A spin-3 Bose gas with collision energies 7, 0, 8, 6: bounds for all particle numbers

N bosons of spin f = 3 share one spatial mode, so each has 7 states. With n_F the number of pairs of total spin F = 0, 2, 4, 6,
H = 7 n₀ + 8 n₄ + 6 n₆.
Bound the ground-state energy E_N for every N, and the energy per pair e = lim 2E_N/N².

Bounds are rounded outwards (lower ones down, upper ones up). Gaps and percentages come from the printed numbers.

The energy per pair is linear in the fractions x_F of pairs with each F, and any condensate bounds it from above. In one Zeeman state the x_F are squared Clebsch–Gordan coefficients, and the energies are about 6 for |3⟩, 6.909 for |2⟩, 4.805 for |1⟩ and 5.468 for |0⟩. The lowest has x = (0, 2/7, 20/77, 5/11). Among all superpositions of two Zeeman states, the following have the two lowest interior minima. The state √p |3⟩ + √(1 − p) |−3⟩ has 6 p² + 6 (1 − p)² + (454/77) p(1 − p), which is 689/154 ≤ 4.475 at p = 1/2. The state √p |2⟩ + √(1 − p) |0⟩ has (76/11) p² + (421/77) (1 − p)² + (496/77) p(1 − p), which is 162468/35189 ≤ 4.618 at p = 173/457. A search over all 7 amplitudes finds nothing below the best of these, so e ≤ 4.475, with x ≈ (0.143, 0.298, 0.058, 0.501).

For k = 1, …, 6, the rank-k multipole's square, N + 2 Σ R_k(F) n_F with the 6j symbol R_k(F) = 7{3 3 F; 3 3 k}, isn't negative. So G_k = Σ R_k(F) x_F ≥ −1/(N − 1), which tends to 0. Minimizing over the x_F under such conditions bounds e from below. Start from e ≥ 0 at x₂ = 1, and each time impose the violated one that gains most.
1. G₁ = (−12 x₀ − 9 x₂ − 2 x₄ + 9 x₆)/12 is −0.75 there. Imposing G₁ ≥ 0 gives e ≥ 3.000, at x₂ = 1/2 and x₆ = 1/2. In its place, G₄ (which was −0.50) would give 2.333.
2. G₄ = (198 x₀ − 99 x₂ + 97 x₄ + 9 x₆)/198 is −5/22 there. Imposing G₄ ≥ 0 gives e ≥ 4.142, at x₀ = 1/7, x₂ = 1/3 and x₆ = 11/21.
All 6 now hold. As Σ x_F = 1,
7 x₀ + 8 x₄ + 6 x₆ = 29/7 + (76/35) G₁ + (176/35) G₄ + (79/45) x₄,
so for every N, (29/7) N(N − 1) − (36/5) N ≤ 2E_N ≤ (689/154) N(N − 1).

Unrounded, the best condensate has G₁ = 0, G₂ ≈ 0.42, G₃ = 0, G₄ ≈ 0.045, G₅ = 0, G₆ ≈ 0.27. With its energy rounded up to 4.475, the excess of 0.333 over 4.142 comes from the certificate's terms (multiplier times value in the unrounded state), led by (176/35)·0.0455 for G₄ (69%) and (79/45)·0.0584 for x₄ (31%).

Any q of the bosons have at least the q-particle ground energy, so that energy per pair also bounds e. It can be taken for the plain H, or after subtracting the best multiples of the G_k.
q | levels | e ≥, plain | e ≥, with G_k | gap | time
2 | 4 | 0.000 | 4.142 | 29% | <1 ms
3 | 8 | 2.454 | 4.173 | 27% | 80 ms
4 | 18 | 3.102 | 4.191 | 25% | 0.2 s
6 | 58 | 3.670 | 4.230 | 22% | 0.1 s
8 | 151 | 3.924 | 4.262 | 19% | 0.3 s
12 | 676 | 4.167 | 4.298 | 16% | 1 s
Gaps are shares of 157/28 − 4.475, the gain over the mean pair energy. So 4.298 ≤ e ≤ 4.475, with the lower bound from the row q = 12, whose own certificate isn't printed. With the energy capped at that upper bound, the linear program proves that the optimal condensate has 0.050 ≤ x₀ and a spin per boson, √(12 G₁), of at most 1.36.

At finite N, the bounds on E_N are:
N | ≥ (same certificate) | ≥ (linear program at this N) | ≤ (diagonalization) | ≤ (condensate)
8 | 87.2 | 87.2 | 109.9 | 125.3
9 | 116.7 | 116.7 | 145.5 | 161.1
12 | 230.2 | 230.2 | 275.1 | 295.3
16 | 439.5 | 439.5 | 511.0 | 536.9
24 | 1057.0 | 1057.0 | 1196.3 | 1234.9